An organic radical with 11 nuclei, in a field

An electron spin 1/2 has H = 100 Sᶻ + Σ A S·I (model values, MHz) with 3 × ¹³C (I = 1/2, A = 50), 2 × ¹H (I = 1/2, A = 30), 3 × ¹³C (I = 1/2, A = 12) and 3 × ¹H (I = 1/2, A = 6). Bound the lowest energy E at M = Sᶻ + Σ Iᶻ = −4, 0 and 4.

Bounds are rounded outwards (lower ones down, upper ones up), and the pieces' minima and the coefficients in Hψ/ψ are rounded down. Gains and percentages come from the printed bounds.

A star of bonds has no sign problem, so by Perron–Frobenius each group's total spin K is maximal in the lowest state, K = (3/2, 1, 3/2, 3/2). Give each a piece A S·K + βSᶻ − μm, with m = Sᶻ + Kᶻ. These sum to H − μM if Σβ = 100 + 3μ, and then E ≥ μM + the sum of their minima. Their lower Breit–Rabi levels are −A/4 − μm − ½√(A²(K+½)² + 2Aβm + β²), or AK/2 ± β/2 − μm in the stretched states m = ±(K+½). With μ = 0, β = (49, 33, 12, 6) gives E ≥ −78.267 − 39.532 − 18.875 − 9.438 = −146.112 at every M.

Barta's bound is E ≥ min Hψ/ψ for any ψ > 0, with the off-diagonal elements made negative. View a group as 2K qubits with n up, and take ψ = Π zⁿ. To the diagonal energy, flip-flops add −Σ|A|z(2K − n)/2 with the electron up, and −Σ|A|n/(2z) with it down.

M = −4. The basis state Sᶻ = −1/2, Kᶻ = (1/2, −1, −3/2, −3/2) gives E ≤ −(100 + 50×1/2 − 30×1 − 12×3/2 − 6×3/2)/2 = −34. With μ = −14 the minima are:
  A = 50, β = 41, at m = −1: −12.5 − 14 − ½√(100² − 4100 + 41²) ≥ −70.035
  A = 30, β = 10, at m = −1/2: −7.5 − 7 − ½√(45² − 300 + 10²) ≥ −35.861
  A = 12, β = 10, at m = −1: −3 − 14 − ½√(24² − 240 + 10²) ≥ −27.441
  A = 6, β = −3, at m = −1: −1.5 − 14 − ½√(12² + 36 + 3²) ≥ −22.374
So E ≥ −70.035 − 35.861 − 27.441 − 22.374 + 56 = −99.711. With z = (0.86, 0.39, 0.13, 0.059), Hψ/ψ is at least:
  electron up, Σn = 1: −95.071 + 46.5n₁ + 20.85n₂ + 6.78n₃ + 3.177n₄, least at (0, 0, 0, 1): −91.894
  electron down, Σn = 2: 16 − 54.07n₁ − 53.462n₂ − 52.154n₃ − 53.848n₄, least at (2, 0, 0, 0): −92.14
So E ≥ −92.14 by Barta. Diagonalizing 14 states certifies [−75.977, −75.976], with ⟨Kᶻ⟩ ≈ (−0.32, −0.66, −1.42, −1.48).

M = 0. The basis state Sᶻ = −1/2, Kᶻ = (3/2, 1, −1/2, −3/2) gives E ≤ −(100 + 50×3/2 + 30×1 − 12×1/2 − 6×3/2)/2 = −95. With μ = −6 the minima are:
  A = 50, β = 26, at m = 0: −12.5 − ½√(100² + 26²) ≥ −64.163
  A = 30, β = 20, at m = 1/2: −7.5 + 3 − ½√(45² + 600 + 20²) ≥ −32.000
  A = 12, β = 24, at m = −1: −3 − 6 − ½√(24² − 576 + 24²) ≥ −21.000
  A = 6, β = 12, at m = −2 (stretched): 4.5 − 6 − 12 ≥ −13.500
So E ≥ −64.163 − 32.000 − 21.000 − 13.500 = −130.663. With z = (1.5, 1.5, 1.5, 1), Hψ/ψ is at least:
  electron up, Σn = 5: −209.5 + 62.5n₁ + 37.5n₂ + 15n₃ + 6n₄, least at (0, 0, 2, 3): −161.5
  electron down, Σn = 6: 16 − 41.667n₁ − 25n₂ − 10n₃ − 6n₄, least at (3, 2, 1, 0): −169.001
So E ≥ −169.001 by Barta. Diagonalizing 68 states certifies [−110.21, −110.20], with ⟨Kᶻ⟩ ≈ (1.29, 0.83, −0.31, −1.41).

M = 4. The basis state Sᶻ = −1/2, Kᶻ = (3/2, 1, 3/2, 1/2) gives E ≤ −(100 + 50×3/2 + 30×1 + 12×3/2 + 6×1/2)/2 = −113. With μ = −2 the minima are:
  A = 50, β = 41, at m = 1: −12.5 + 2 − ½√(100² + 4100 + 41²) ≥ −73.312
  A = 30, β = 30, at m = 1/2: −7.5 + 1 − ½√(45² + 900 + 30²) ≥ −37.424
  A = 12, β = 10, at m = 1: −3 + 2 − ½√(24² + 240 + 10²) ≥ −16.133
  A = 6, β = 13, at m = 0: −1.5 − ½√(12² + 13²) ≥ −10.346
So E ≥ −73.312 − 37.424 − 16.133 − 10.346 − 8 = −145.215. With z = (4.05, 7.42, 20, 41.1), Hψ/ψ is at least:
  electron up, Σn = 9: −1272.25 + 126.25n₁ + 126.3n₂ + 126n₃ + 126.3n₄, least at (3, 2, 3, 1): −136.6
  electron down, Σn = 10: 16 − 31.173n₁ − 17.022n₂ − 6.3n₃ − 3.073n₄, least at (3, 2, 3, 2): −136.609
So E ≥ −136.609 by Barta. Diagonalizing 14 states certifies [−124.6705, −124.6704], with ⟨Kᶻ⟩ ≈ (1.45, 0.98, 1.46, 0.56).

Each bound's distance from the upper end of E's enclosure, relative to that end's gain below the basis state. The last two bounds optimize a log ψ that is quadratic in the n's:
M | gain | pieces | Barta | quadratic, lower | quadratic, upper
−4 | 41.976 | 57% | 39% | −75.977 (<0.01%) | −75.976 (<0.01%)
0 | 15.2 | 135% | 387% | −112.65 (16%) | −110.08 (0.79%)
4 | 11.6704 | 176% | 102% | −124.6705 (<0.01%) | −124.6704 (<0.01%)